Single positivity conditions for spinless fermions on a triangle with three tails

The c are fermion operators, and n = c†c. There are N particles. Enclose the lowest eigenvalue E₀ of
  (a) H = 4n₁n₂ + 4n₁n₃ + 4n₁n₄ + 4n₂n₃ + 4n₂n₅ + 4n₃n₆ + (c†₁c₂ + c†₁c₃ + c†₁c₄ + c†₂c₃ + c†₂c₅ + c†₃c₆ + h.c.); N = 4
  (b) H = 4n₁n₂ + 4n₁n₃ + 2n₁n₄ + 4n₂n₃ + 2n₂n₅ + 2n₃n₆ − (c†₁c₂ − c†₁c₃ + c†₁c₄ + c†₂c₃ + c†₂c₅ + c†₃c₆ + h.c.); N = 4

Bounds are rounded outwards (lower ones down, upper ones up). Percentages come from the rounded numbers as printed.

(a) H is unchanged by complex conjugation and the site permutations (1 2 3)(4 5 6) and (1 2)(4 5). Average the ground state over the group that these generate, and write ≃ between operators that then have equal means. Then H ≃ 6c†₁c₂ + 6c†₁c₄ + 12n₁n₂ + 12n₁n₄. The aim is to write this as a constant plus positive multiples of operators P with ⟨P⟩ ≥ 0. Below, |A|² is A†A. The standard conditions D, Q and G are A†A for A made of cc, c†c† and c†c, while T1 and T2 are A†A + AA† for ccc and c†cc.

With inequalities on single sites and bonds, the operators are
  P₁ = Σn − 4 ≃ −4 + 3n₁ + 3n₄ (mean 0)
  P₂ = n₁n₂ (D)
  P₃ = (1 − n₁)(1 − n₂) = 1 − n₁ − n₂ + n₁n₂ ≃ 1 − 2n₁ + n₁n₂ (Q)
  P₄ = |n₁(1 − n₂) + c†₁c₂|² = n₁ + n₂ − 2n₁n₂ + (c†₁c₂ + h.c.) ≃ 2n₁ + 2c†₁c₂ − 2n₁n₂
  P₅ = (1 − n₁)(1 − n₄) = 1 − n₁ − n₄ + n₁n₄ (Q)
  P₆ = |2n₁(1 − n₄) + c†₁c₄|² = 4n₁ + n₄ − 5n₁n₄ + (2c†₁c₄ + h.c.) ≃ 4n₁ + n₄ + 4c†₁c₄ − 5n₁n₄
Then 4H ≃ 24P₁ + 51P₂ + 21P₃ + 12P₄ + 78P₅ + 6P₆ − 3, so E₀ ≥ −3/4 = −0.75.

Allowing triangles too, the new operators are
  P₇ = |3n₁(1 − n₄) + c†₁c₄|² = 9n₁ + n₄ − 10n₁n₄ + (3c†₁c₄ + h.c.) ≃ 9n₁ + n₄ + 6c†₁c₄ − 10n₁n₄
  P₈ = |5n₁(1 − n₄) + c†₁c₄|² = 25n₁ + n₄ − 26n₁n₄ + (5c†₁c₄ + h.c.) ≃ 25n₁ + n₄ + 10c†₁c₄ − 26n₁n₄
  P₉ = |c₁ + c₂ + c₃|² = n₁ + n₂ + n₃ + (c†₁c₂ + c†₁c₃ + c†₂c₃ + h.c.) ≃ 3n₁ + 6c†₁c₂
  P₁₀ = n₁n₂n₃ + (1 − n₁)(1 − n₂)(1 − n₃) = 1 − n₁ − n₂ − n₃ + n₁n₂ + n₁n₃ + n₂n₃ ≃ 1 − 3n₁ + 3n₁n₂ (T1)
Then 32H ≃ 234P₁ + 732P₅ + 27P₇ + 3P₈ + 32P₉ + 128P₁₀ + 76, so E₀ ≥ 19/8 = 2.375.

For an upper bound, take the product (unnormalized; a ket lists its sites' occupations, and its own creation operators stand in the order of those sites):
  |10⟩ − 4|01⟩ on sites 1 and 4, with ⟨c†₁c₄⟩ = −4/17, ⟨n₁⟩ = 1/17, ⟨n₁n₄⟩ = 0
  |1110⟩ − |1101⟩ + 5|1011⟩ − 5|0111⟩ on sites 2, 3, 5 and 6, with ⟨c†₂c₃⟩ = −25/52, ⟨c†₂c₅⟩ = ⟨c†₃c₆⟩ = −5/52, ⟨n₂⟩ = ⟨n₃⟩ = 27/52, ⟨n₂n₃⟩ = 1/26, ⟨n₂n₅⟩ = ⟨n₃n₆⟩ = 1/2
The blocks are created one after another. Between two of them, hopping has mean 0, and densities are independent. This gives 2·(−4/17) + 2·(−25/52) + 4·(−5/52) = −803/442 from the hopping and 8·(1/17)·(27/52) + 4·(1/26) + 8·(1/2) = 972/221 from the interaction. So ⟨H⟩ = 1141/442 ≤ 2.5815.

Hence 2.375 ≤ E₀ ≤ 2.5815, a gap of 11% of the energy that the trial state gains by hopping (1.817). Numerically (uncertified) E₀ ≈ 2.5539, so the lower bound has 87% of the slack.

(b) H is unchanged by complex conjugation and the site permutation (1 3)(4 6). Average the ground state over the group that these generate, and write ≃ between operators that then have equal means. Then H ≃ −4c†₁c₂ + 2c†₁c₃ − 4c†₁c₄ − 2c†₂c₅ + 8n₁n₂ + 4n₁n₃ + 4n₁n₄ + 2n₂n₅.

With inequalities on single sites and bonds, the operators are
  P₁ = Σn − 4 ≃ −4 + 2n₁ + n₂ + 2n₄ + n₅ (mean 0)
  P₂ = n₁n₂ (D)
  P₃ = (1 − n₁)(1 − n₂) = 1 − n₁ − n₂ + n₁n₂ (Q)
  P₄ = |n₁(1 − n₂) − c†₁c₂|² = n₁ + n₂ − 2n₁n₂ − (c†₁c₂ + h.c.) ≃ n₁ + n₂ − 2c†₁c₂ − 2n₁n₂
  P₅ = n₁n₃ (D)
  P₆ = (1 − n₁)(1 − n₃) = 1 − n₁ − n₃ + n₁n₃ ≃ 1 − 2n₁ + n₁n₃ (Q)
  P₇ = |n₁(1 − n₃) + c†₁c₃|² = n₁ + n₃ − 2n₁n₃ + (c†₁c₃ + h.c.) ≃ 2n₁ + 2c†₁c₃ − 2n₁n₃
  P₈ = (1 − n₁)(1 − n₄) = 1 − n₁ − n₄ + n₁n₄ (Q)
  P₉ = |2n₁(1 − n₄) − c†₁c₄|² = 4n₁ + n₄ − 5n₁n₄ − (2c†₁c₄ + h.c.) ≃ 4n₁ + n₄ − 4c†₁c₄ − 5n₁n₄
  P₁₀ = (1 − n₂)(1 − n₅) = 1 − n₂ − n₅ + n₂n₅ (Q)
  P₁₁ = |2n₂(1 − n₅) − c†₂c₅|² = 4n₂ + n₅ − 5n₂n₅ − (2c†₂c₅ + h.c.) ≃ 4n₂ + n₅ − 4c†₂c₅ − 5n₂n₅
Then 4H ≃ 16P₁ + 34P₂ + 14P₃ + 8P₄ + 17P₅ + 7P₆ + 4P₇ + 36P₈ + 4P₉ + 18P₁₀ + 2P₁₁ − 11, so E₀ ≥ −11/4 = −2.75.

Allowing triangles too, the new operators are
  P₁₂ = |3n₁(1 − n₄) − c†₁c₄|² = 9n₁ + n₄ − 10n₁n₄ − (3c†₁c₄ + h.c.) ≃ 9n₁ + n₄ − 6c†₁c₄ − 10n₁n₄
  P₁₃ = |5n₁(1 − n₄) − c†₁c₄|² = 25n₁ + n₄ − 26n₁n₄ − (5c†₁c₄ + h.c.) ≃ 25n₁ + n₄ − 10c†₁c₄ − 26n₁n₄
  P₁₄ = |3n₂(1 − n₅) − c†₂c₅|² = 9n₂ + n₅ − 10n₂n₅ − (3c†₂c₅ + h.c.) ≃ 9n₂ + n₅ − 6c†₂c₅ − 10n₂n₅
  P₁₅ = |5n₂(1 − n₅) − c†₂c₅|² = 25n₂ + n₅ − 26n₂n₅ − (5c†₂c₅ + h.c.) ≃ 25n₂ + n₅ − 10c†₂c₅ − 26n₂n₅
  P₁₆ = |c₁ − c₂ + c₃|² = n₁ + n₂ + n₃ − (c†₁c₂ − c†₁c₃ + c†₂c₃ + h.c.) ≃ 2n₁ + n₂ − 4c†₁c₂ + 2c†₁c₃
  P₁₇ = n₁n₂n₃ + (1 − n₁)(1 − n₂)(1 − n₃) = 1 − n₁ − n₂ − n₃ + n₁n₂ + n₁n₃ + n₂n₃ ≃ 1 − 2n₁ − n₂ + 2n₁n₂ + n₁n₃ (T1)
Then 32H ≃ 170P₁ + 360P₈ + 180P₁₀ + 18P₁₂ + 2P₁₃ + 9P₁₄ + P₁₅ + 32P₁₆ + 128P₁₇ + 12, so E₀ ≥ 3/8 = 0.375.

For an upper bound, take the product:
  |10⟩ + 4|01⟩ on sites 1 and 4, with ⟨c†₁c₄⟩ = 4/17, ⟨n₁⟩ = 1/17, ⟨n₁n₄⟩ = 0
  |1110⟩ + |1101⟩ − 5|1011⟩ − 5|0111⟩ on sites 2, 3, 5 and 6, with ⟨c†₂c₃⟩ = 25/52, ⟨c†₂c₅⟩ = ⟨c†₃c₆⟩ = 5/52, ⟨n₂⟩ = ⟨n₃⟩ = 27/52, ⟨n₂n₃⟩ = 1/26, ⟨n₂n₅⟩ = ⟨n₃n₆⟩ = 1/2
This gives −2·(4/17) − 2·(25/52) − 4·(5/52) = −803/442 from the hopping and 8·(1/17)·(27/52) + 4·(1/26) + 4·(1/2) = 530/221 from the interaction. So ⟨H⟩ = 257/442 ≤ 0.5815.

Hence 0.375 ≤ E₀ ≤ 0.5815, a gap of 11% of the energy that the trial state gains by hopping (1.817). Numerically E₀ ≈ 0.5492, so the lower bound has 84% of the slack.